Frustrating spins 1/2 on an 11-site fragment of the face-centred cubic lattice

All 11 sites have spin s = 1/2. H = Σ J Sᵢ·Sⱼ over 20 bonds:
J = 2 on 1–2, 1–5, 2–7, 3–4, 3–7, 4–9, 5–7, 7–9
J = 1 on 6–7, 7–8, 7–10, 7–11
J = x on 2–5, 2–6, 3–8, 3–9, 5–10, 6–11, 8–10, 9–11
As x rises from 0, bound the first point x* at which the ground state's total spin changes.

Bounds are rounded outwards (lower ones down, upper ones up), and the intercepts and slopes of the states' lines are rounded up. Percentages come from the printed bounds.

Write H = A + xB. For x ≤ 0, Lieb–Mattis applies to the sublattices {1,4,7} and {2,3,5,6,8,9,10,11}, of spins 3×1/2 = 3/2 and 8×1/2 = 4, so S = 5/2. Let E be the lowest energy with S = 5/2, and F that of the other 5 sectors. Certified diagonalization (<0.1 s) gives, at x = 0:
S | multiplets | energy ≥ | slope ⟨B⟩ ≤
1/2 | 132 | −6.764 | −1.000
3/2 | 165 | −7.081 | 0.353
5/2 | 110 | −7.463 | 1.737
7/2 | 44 | −4.944 | 1.824
9/2 | 10 | −2.020 | 1.969
11/2 | 1 | 4.999 | 2.001

Split B into solvable pieces, with S(…) summing spins:
  0.5 S₂·S(5,6) ≥ −0.5×(1/2)×(1 + 1) = −0.5; likewise S₃·S(8,9), S₅·S(2,10) and S₉·S(3,11)
  0.5 S₆·S(2,11) ≥ −0.5×(1/2)×(1 + 1) = −0.5; likewise S₈·S(3,10), S₁₀·S(5,8) and S₁₁·S(6,9)
Pairs in several pieces get their full J: 2×0.5 = 1 on 2–5, 2–6, 6–11 (and pairs equivalent by symmetry). So B ≥ −4×0.5 − 4×0.5 = −4. By Weyl, F ≥ −7.081 − 4x while E's state at x = 0 gives E ≤ −7.462 + 1.737x, so x* ≥ 0.381/5.737 ≥ 0.0664.

E and F are concave, so they lie above their chords and below their states' lines ⟨A⟩ + x⟨B⟩. The spin holds while one of E's lines is under F's chords, and has changed once one of F's lines is under E's chords. A coarse scan first finds the spin changed at x = 0.5, so start there.
x = 0.5: E ≥ −6.618 with line −7.434 + 1.633x, and F ≥ −7.326 (S = 1/2) with line −6.709 − 1.232x.
  −7.462 + 1.737x minus F's chord is −0.381 at 0 and 0.7325 at 0.5, so x* ≥ 0.5×0.381/1.1135 ≥ 0.171.
  −6.709 − 1.232x minus E's chord is 0.754 at 0 and −0.707 at 0.5, so x* ≤ 0.5×0.754/1.461 ≤ 0.259.
x = 0.2: E ≥ −7.119 with line −7.459 + 1.702x, and F ≥ −7.02 (S = 3/2) with line −7.071 + 0.259x.
  [0, 0.2] is safe: at worst, at 0.2, −7.118 < −7.020.
  −7.459 + 1.702x minus F's chord is −0.0986 at 0.2 and 0.718 at 0.5, so x* ≥ 0.2 + 0.3×0.0986/0.8166 ≥ 0.236.
  −6.709 − 1.232x minus E's chord is 0.1636 at 0.2 and −0.707 at 0.5, so x* ≤ 0.2 + 0.3×0.1636/0.8706 ≤ 0.257.
x = 0.27: E ≥ −7.0001 with line −7.4557 + 1.6879x, and F ≥ −7.0524 (S = 1/2) with line −6.7452 − 1.1372x.
  −7.4557 + 1.6879x minus F's chord is −0.09812 at 0.2 and 0.052433 at 0.27, so x* ≥ 0.2 + 0.07×0.09812/0.150553 ≥ 0.2456.
  −6.7452 − 1.1372x minus E's chord is 0.14636 at 0.2 and −0.052144 at 0.27, so x* ≤ 0.2 + 0.07×0.14636/0.198504 ≤ 0.2517.
x = 0.25: E ≥ −7.0339 with line −7.4568 + 1.6921x, and F ≥ −7.0297 (S = 1/2) with line −6.7476 − 1.1282x.
  [0.2, 0.25] is safe: at worst, at 0.25, −7.033 < −7.030.
  −7.4568 + 1.6921x minus F's chord is −0.004075 at 0.25 and 0.052467 at 0.27, so x* ≥ 0.25 + 0.02×0.004075/0.056542 ≥ 0.2514.
  −6.7476 − 1.1282x minus E's chord is 0.00425 at 0.25 and −0.052114 at 0.27, so x* ≤ 0.25 + 0.02×0.00425/0.056364 ≤ 0.2516.

So 0.2514 ≤ x* ≤ 0.2516. The width is 0.080% of the lower end, and Weyl's bound reached 26% of that end. To first order in x, S = 1/2 would cross at (−6.764 + 7.463)/(1.737 + 1) ≈ 0.255. Classical spins start to cant near 0.314. Further diagonalization finds a ground state with S = 1/2 at x = 0.253, 0.5, 1, 1.5, 2, 3, 5 and 10.